46 particles with the Gaussian core exp(−4r²) in a periodic 2D cell

46 identical classical particles lie in a periodic cell of area 46, which is a 60° rhombus. They and their images interact by v(r) = exp(−4r²). Enclose e₀, the least value of the energy per particle e.

Bounds, including those on the frustration, are rounded outwards (lower ones down, upper ones up). Gaps come from the printed bounds.

The edges are 7.288, 7.288, and the wave exp(2πik·x) with indices (n₁ n₂) has k² = q/39.837, where q = n₁² + n₂² − n₁n₂. Take Ewald's split v = s + w with s = v and w = 0, as this Gaussian is narrow, and let a hat denote the Fourier transform. Then e = b + ½ Σ s(r) + ½ Σ m ŵ(k). The first sum is over a particle's partners and images, averaged over particles, and the second over k ≠ 0, with m = |Σ exp(2πik·x)|²/2116. The constant is b = [ŵ(0) − w(0)]/2 = 0. Both sums are nonnegative, so e₀ ≥ 0.

A Bravais lattice fits if its reciprocal basis has integer indices with determinant ±46. The best found are:
basis | q | first three r (partners) | ½ Σ s | e, at most
(5 −2) (3 8) | 39, 49 | 0.989 (2), 1.109 (2), 1.143 (2) | 0.03263 | 0.03263
(7 3) (1 7) | 37, 43 | 0.964 (2), 1.039 (2), 1.381 (2) | 0.03839 | 0.03839
(1 6) (8 2) | 31, 52 | 0.882 (2), 1.143 (2), 1.354 (2) | 0.05063 | 0.0507
(4 −2) (5 9) | 28, 61 | 0.838 (2), 1.237 (2), 1.297 (2) | 0.06353 | 0.0636
The best of 304 numerical descents is lower by 0.00044. A particle's nearest partners average 0.13 at 0.98, 0.26 at 1.00, 0.13 at 1.02, 4.43 at 1.03–1.08, 0.26 at 1.09 and 0.26 at 1.11, and its verified energy gives e₀ ≤ 0.03219.

Following Delsarte and Yudin, move a function g(x) = Σ g_k cos(2πk·x)/46 from the first sum to the second. Both stay nonnegative if g lies below s summed over images and g_k ≥ −ŵ(k), and the bound rises by [g₀ − g(0)]/2. Linear programs find g, and Taylor bounds on boxes prove the inequality. Gaps are relative to the 0.0322 between b and the upper bound. The relaxed (dual) optimum can give an unused wave an impossible m ≤ −0.002, and the first with k² < 5.5 is named.
q up to | waves | lower bound | gap | violated | seconds
13 | 54 | 0.0074 | 77% | m(4 4) = −0.36 | 0.1
25 | 90 | 0.0221 | 31% | m(6 3) = −0.16 | 0.2
43 | 162 | 0.02889 | 10% | m(8 7) = −0.094 | 0.2
84 | 312 | 0.02946 | 8.5% | m(10 9) = −0.10 | 0.3
133 | 498 | 0.02989 | 7.1% | m(14 10) = −0.041 | 0.7
199 | 732 | 0.02991 | 7.1% | m(16 11) = −0.077 | 0.97
So 0.02991 ≤ e₀ ≤ 0.03219.

Some waves of the best certificate, with m averaged over those related by symmetry (uncertified; 0 means zero within the solvers' tolerance):
indices | number | q | k | g_k | m, relaxed | m, trial
(1 1) | 6 | 1 | 0.158 | 0.249 | 0 | 0.0002
(2 1) | 6 | 3 | 0.274 | 0.209 | 0 | 0.0001
(2 2) | 6 | 4 | 0.317 | 0.190 | 0 | 0.0001
(5 4) | 12 | 21 | 0.726 | 0.0291 | 0 | 0.00050
(5 5) | 6 | 25 | 0.792 | 0.0165 | 0 | 0.0003
(6 3) | 6 | 27 | 0.823 | 0.0115 | 0 | 0.0074
(6 4) | 12 | 28 | 0.838 | 0.00979 | 0 | 0.0043
(6 5) | 12 | 31 | 0.882 | 0.00581 | 0 | 0.0014
(6 6) | 6 | 36 | 0.951 | 0.0017 | 0 | 0.00085
(7 4) | 12 | 37 | 0.964 | 0.00088 | 0 | 0.036
(7 5) | 12 | 39 | 0.989 | 0.00042 | 0 | 0.0067
(7 6) | 12 | 43 | 1.039 | 0 | 0.21 | 0.0022
(8 4) | 6 | 48 | 1.098 | 0 | 0.21 | 0.85
(7 7) | 6 | 49 | 1.109 | 0 | 0.35 | 0.0021
(8 5) | 12 | 49 | 1.109 | 0 | 0.016 | 0.0078
(8 6) | 12 | 52 | 1.143 | 0.00023 | 0 | 0.0044
(8 7) | 12 | 57 | 1.196 | 0.00052 | 0 | 0.0032
(9 5) | 12 | 61 | 1.237 | 0.0013 | 0 | 0.0033
(9 6) | 12 | 63 | 1.258 | 0.0013 | 0 | 0.0019
(8 8) | 6 | 64 | 1.267 | 0.00092 | 0 | 0.0032
Over all waves, and from unrounded values, the trial's ½ Σ (ŵ + g_k) m is 76% of the gap, with 11% from (6 3), and its pairs' s − g is the rest.

The infinite triangular crystal has e = 0.02960. This cell provably frustrates it, by between 0.00031 and 0.0026 per particle.